The saturation field of the Kondo lattice model on the trellis lattice

Spin-½ electrons move on an infinite two-dimensional lattice with sites A and B in each cell. Each site i also has a localized spin ½, labelled i′. Each cell's bonds, with the far end's cell offset in brackets, are of three types:
  α (legs): A–A(1,0), B–B(1,0), with t = 1
  β (rungs): A–B, with t = 1
  γ (between ladders): B–A(0,1), B–A(1,1), with t = 0.5
Each site has five bonds.

  H = −Σ_bonds t T_ij + Σ_sites J_K S_i·S_i′,

with T_ij = Σ_σ (c†_iσ c_jσ + h.c.), n_i = n_i↑ + n_i↓ and S_i the spin at i. Here J_K = 0.5. There is n = 1 electron per site. A field adds −ω times the total Sᶻ. What is the least ω = ω_c at which the state with all spins up is a ground state?

Bounds are rounded outwards (lower ones down, upper ones up), and Lanczos's values of Δ up. Percentages come from the printed bounds.

A lower bound on ω_c. The polarized state cannot hop, and is an eigenstate of H with energy 0.125 per site. If one flipped spin changes H by Δ, a dilute gas of them wins for ω < −Δ. Apply S⁻_A − S⁻_B, summed over the cells R with phase exp(ik·R) at k = (π, 0). Lanczos's recursion from this state has the diagonal elements −0.25, −0.25, −0.25, −0.25, −0.25 and squared couplings 13.0625, 3240/209, ≈11.799, ≈12.634. Numbers marked ≈ are rounded from exact fractions, which the later steps use. Two vectors give Δ = −0.25 − √(0 + 13.0625) ≤ −3.8642, and further ones −5.5946, −6.2578 and −6.5887.
A larger basis has every configuration, up to translation, that H reaches in a few steps from a flip within one site. With 154 of them, the lowest Δ is about −4.058 at k = (0, 0), −3.769 at (0, π/2), −2.946 at (0, π), −6.539 at (2π/3, −2π/3), −6.160 at (2π/3, 2π/3), −6.898 at (π, 0) and −6.912 at (π, π/2). At k = (π, π/2) the proved bounds are:
steps | configurations | ω_c is at least
1 | 14 | 4.0890
2 | 34 | 5.8017
3 | 64 | 6.4452
4 | 104 | 6.7482
6 | 214 | 7.0106
9 | 454 | 7.1488
12 | 784 | 7.2026
The flip can also fall apart. A hole at k = (π, 0) changes H by at most −3.1250, and a distant down electron at k = (0, 0) by at most −4.1250, so ω_c ≥ 7.25, which is better.

An upper bound. Spread the terms of one cell of H − ωSᶻ − μ Σ n_i over equivalent places in a cluster operator h, or in several (I, II, …). The whole is then a positive sum of symmetric copies of these, so if all spins up is lowest in each, it is an exact ground state. The table has the least ω for which this was proved, with each type of term's total shared equally and with the shares optimized. In equal sharing, each of several clusters counts once for every symmetric copy that it has per cell. All sites are equivalent. Sites are named by position, so B10 is site B of cell (1,0).
row | sites | bonds | equal weights | optimized | excess over 7.25 | seconds
(a) | A00 A10; A00 B00; B00 A01 | 1α; 1β; 1γ | 10.254 | 8.254 | 14% | 0.2
(b) | B00 A01 A11; A00 B00 A10 | 1α 2γ; 1α 1β | 9.018 | 7.316 | 0.91% | 0.4
(c) | A00 B00 B10 A11 | 1α 1β 2γ | 9.572 | 7.315 | 0.90% | 0.5

Row (a), with sites numbered from 1 as listed, has bonds α 12 in I, β 12 in II and γ 12 in III. At ω = 8.26 and μ = 0, take
  h on I = −2 T_12 + 0.396(S_1·S_1′ + S_2·S_2′)/2 − 8.206(Sᶻ_1 + Sᶻ_2)/2 − 6.538(Sᶻ_1′ + Sᶻ_2′)/2.
  h on II = −T_12 + 0.199(S_1·S_1′ + S_2·S_2′)/2 − 4.103(Sᶻ_1 + Sᶻ_2)/2 − 3.289(Sᶻ_1′ + Sᶻ_2′)/2.
  h on III = −T_12 + 0.405(S_1·S_1′ + S_2·S_2′)/2 − 4.211(Sᶻ_1 + Sᶻ_2)/2 − 6.693(Sᶻ_1′ + Sᶻ_2′)/2.
All spins up has −7.273, −3.64625 and −5.35075. With Sᶻ lower by ½, 1, 3/2, … the lowest levels exceed that by about 0.002, 0.002, 3.21, 3.27, 6.43, 6.54, 10.64, 14.74 on I; 0.0009, 0.001, 1.62, 1.64, 3.24, 3.29, 5.34, 7.39 on II; 0.002, 0.003, 2.00, 3.34, 5.40, 6.69, 8.80, 10.90 on III. So ω_c ≤ 8.26. The table's 8.254 has a separate certificate, not shown, with less rounded coefficients.

Row (b) has bonds α 23, γ 12 13 in I and α 13, β 12 in II. At ω = 7.32 and μ = −0.468, take
  h on I = −1.996 T_23 − (T_12 + T_13)/2 + 0.154 S_1·S_1′ + 0.233(S_2·S_2′ + S_3·S_3′)/2 + 0.437 n_1 + 0.499(n_2 + n_3)/2 − 1.204 Sᶻ_1 − 9.104(Sᶻ_2 + Sᶻ_3)/2 − 2.068 Sᶻ_1′ − 3.129(Sᶻ_2′ + Sᶻ_3′)/2.
  h on II = −0.004 T_13 − T_12 + 0.222 S_1·S_1′ + 0.22 S_2·S_2′ + 0.171 S_3·S_3′ − 2.122 Sᶻ_1 − 2.114 Sᶻ_2 − 0.096 Sᶻ_3 − 3.215 Sᶻ_1′ − 3.202 Sᶻ_2′ − 3.026 Sᶻ_3′.
All spins up has −6.71975 and −6.73425. The levels exceed that by about 0.0004, 0.0007, 0.001, 1.48, 1.56, 3.03, 3.11, 4.63, 5.21, 6.78, 10.95, 15.51 on I; 0.002, 0.002, 0.008, 0.01, 2.01, 3.13, 5.13, 6.32, 8.38, 9.54, 11.66, 13.78 on II. So ω_c ≤ 7.32. The table's 7.316 has a separate certificate.

Row (c) is best, and equal weights reach only 9.018. Result: 7.25 ≤ ω_c ≤ 7.315. So no larger complex can lie more than 0.065 per flip below the best of the trial states. The upper bound comes from row (c), by a separate certificate that is not shown.